A two-dimensional exciton with Rashba coupling in both bands

In effective atomic units, H = ½p² + ½(σ_xp_y − σ_yp_x) − 0.2(τ_xp_y − τ_yp_x) − 1/r describes the relative motion at zero total momentum, with Pauli matrices σ and τ for the two carriers and no exchange. Enclose E, the lowest level with J_z = L_z + (σ_z + τ_z)/2 = 0 and even parity under x → −x combined with σ_xτ_x, in the 2D continuum.

Bounds are rounded outwards (lower ones down, upper ones up), and each ε up to which W ≥ 0 is proved is rounded down. Gaps and percentages come from the printed numbers.

The mirror parity makes the two helicities equal, so the couplings add. Without the attraction, H₀ has in this sector the lowest band ½p² − √((0.3p_y)² + (0.3p_x)²). Its minimum is at |p| = 0.3, where the energy is E₀ = −0.3²/2 = −0.045. Below, a label (m, spin) stands for its normalized projection on the mirror sector, so that m = 0 with ↑↓ has the spinor (|↑↓⟩ + |↓↑⟩)/√2.

Absorbing the coupling into a matrix gauge field costs at most (0.49 + 0.49)/2, so the diamagnetic inequality gives E ≥ −2 − 0.49 = −2.49. Giving 0.43p² to the attraction puts its lowest level in this sector, n = 1/2, at −2/0.86. Then the band of H₀ − 0.43p² starts at −0.3²/0.28 = −9/28. Together, E ≥ −2.648. From above, the trial function e^(−λr) with n, m, spin = 1/2, 0, ↑↓ has ⟨H⟩ = 0.5λ² − 2λ, and λ = 2 gives E ≤ −2.

To prove E ≥ ε, show that H − ε has no negative eigenvalue. For a share t of the kinetic energy, write H − ε = [t(p² + λ²)/2 − 1/r] + W. The bracket is diagonal in the Sturmians, which are Coulomb functions with the common exponent λ and ⟨1/r⟩ = 1. Its entries are tλn − 1, with n = radial nodes + |m| + ½, so only the first few are negative. If W ≥ 0, then W ≥ WP(PWP)⁻¹PW for any projector P (Aronszajn), and with P on a few Sturmians that leaves a finite matrix. For one function φ, with w = ⟨s, Wφ⟩ on each Sturmian s, the determinant changes sign, so that one negative eigenvalue is lifted, if ⟨φ, Wφ⟩ + Σw²/(tλn − 1) < 0. Sturmians left out of a table have w = 0.

Take t = 0.87, λ = 2 and ε = −2.097. Then the band of H₀ − 0.435p² starts at −0.3²/0.26 = −9/26. That is at least ε + tλ²/2 = −0.357, so W ≥ 0. For the single Sturmian φ with n, m, spin = 1/2, 0, ↑↓,
  Wφ = [0.13/r + 0.097 + ½(σ_xp_y − σ_yp_x) − 0.2(τ_xp_y − τ_yp_x)]φ.
The table has each operator's element between s and φ at λ = 1. By scaling, w is their sum with the weights 0.097/2 = 0.0485, 0.5 and −0.2, plus 0.13 for s = φ.
s (n, m, spin) | overlap | σ_xp_y − σ_yp_x | τ_xp_y − τ_yp_x | w | tλn − 1 | w²/(tλn − 1)
1/2, 0, ↑↓ | 1/2 | 0 | 0 | 0.15425 | −0.13 | −0.18302
3/2, 0, ↑↓ | −1/2 | 0 | 0 | −0.024250 | 1.61 | 3.65e-4
3/2, 1, ↓↓ | 0 | √2/2 | √2/2 | 0.21213 | 1.61 | 0.027950
The last column and ⟨φ, Wφ⟩ = 0.15425 add up to −4.6e-4 < 0. That lifts the bracket's only negative entry, so E ≥ −2.097.

A mixture φ = Σ c·s does better, at t = 0.87, λ = 2 and ε = −2.09. Then the band of H₀ − 0.435p² starts at −0.3²/0.26 = −9/26. That covers ε + tλ²/2 = −0.35. With ⟨X⟩ for ⟨s, Xφ⟩ at λ = 2,
  w = ⟨s, Wφ⟩ = 0.26·n·c + 0.09⟨1⟩ + 0.5⟨σ_xp_y − σ_yp_x⟩ − 0.2⟨τ_xp_y − τ_yp_x⟩.
s (n, m, spin) | c | ⟨1⟩ | ⟨σ_xp_y − σ_yp_x⟩ | ⟨τ_xp_y − τ_yp_x⟩ | w | tλn − 1 | w²/(tλn − 1)
1/2, 0, ↑↓ | 10 | 2.500 | −0.7071 | −0.7071 | 1.313 | −0.13 | −13.26
3/2, 0, ↑↓ | 0 | −2.500 | 0 | 0 | −0.2250 | 1.61 | 0.031
3/2, 1, ↓↓ | −1 | −0.7500 | 7.071 | 7.071 | 1.664 | 1.61 | 1.720
5/2, 0, ↑↓ | 0 | 0 | 0.7071 | 0.7071 | 0.2121 | 3.35 | 0.013
5/2, 1, ↓↓ | 0 | 0.4330 | 0 | 0 | 0.03897 | 3.35 | 4.5e-4
Here Σ cw = 11.47 and the last column sums to −11.50. Their total is negative, so E ≥ −2.09.

Now P takes all Sturmians with n ≤ N. The upper bound is Rayleigh–Ritz's in the same shells, with its own λ, and both are checked in interval arithmetic.
N | functions | λ | t | lower | upper | gap/binding | seconds, given λ
1/2 | 1 | 2 | 0.87 | −2.0957 | −2.000 | 0.047 | 0.007
3/2 | 3 | 2 | 0.87 | −2.088623 | −2.08806 | 2.8e-4 | 0.007
5/2 | 5 | 2 | 0.87 | −2.08856654 | −2.0885610 | 2.7e-6 | 0.007
9/2 | 9 | 2 | 0.87 | −2.08856612560 | −2.08856612532 | 1.4e-10 | 0.007
The binding energy obeys 2.04356612532 ≤ E₀ − E ≤ 2.04356612560, and relative gaps use its lower end. The earlier lower bounds fall short of the best upper one by 20% (diamagnetic inequality), 27% (shared kinetic energy), 0.41% (one-function projection) and 0.070% (mixture).

Perturbation theory from −2 adds −0.09 (|m| = 1) at second order. Its total, −2.09000, is below the best lower bound by 0.070% of the binding energy.

At N = 3/2 and λ = 2, a small t leaves more Sturmians with tλn < 1, and a large t makes W ≥ 0 fail sooner:
t | 1/(tλ) | W ≥ 0 is proved up to ε = | lower
0.09 | 5.56 | −0.230 | none found
0.2 | 2.50 | −0.457 | none found
0.5 | 1.00 | −1.090 | −2.08942
0.87 | 0.575 | −2.087 | −2.088623
0.93 | 0.538 | −2.503 | −2.503

The best Ritz function's moments (uncertified), with the first trial's in brackets, are ⟨1/r⟩ ≈ 4.00 (4.00), ⟨r⟩ ≈ 0.499 (0.500), ⟨σ_xp_y − σ_yp_x⟩ ≈ −0.581 (0), ⟨τ_xp_y − τ_yp_x⟩ ≈ −0.581 (0) and ⟨σ·τ⟩ ≈ 1.00 (1.00). The weights of abs(m) = 0 and 1 are 0.9690 and 0.0310.

Other levels, bounded the same way:
sector | level | lower | upper | level − E ≥ | ≤
J_z = 0, odd mirror parity | 1 | −2.4556 | −2.4555 | −0.3671 | −0.3669
J_z = 1 | 1 | −2.2895 | −2.2894 | −0.2010 | −0.2008
J_z = 2 | 1 | −0.6318 | −0.6317 | 1.4567 | 1.4569

The sector's lowest level of H + g(σ_xp_y − σ_yp_x) is concave in g, and its slope is the mean ⟨σ_xp_y − σ_yp_x⟩. So the chords between lower bounds at ±g and E ≤ −2.08856612532 enclose that mean.
g | lower at g | lower at −g | mean ≥ | ≤
0.1 | −2.15565304066 | −2.03970774543 | −0.68 | −0.48
0.01 | −2.09447125376 | −2.08284341236 | −0.591 | −0.572
0.002 | −2.08973259059 | −2.08740695727 | −0.5833 | −0.5795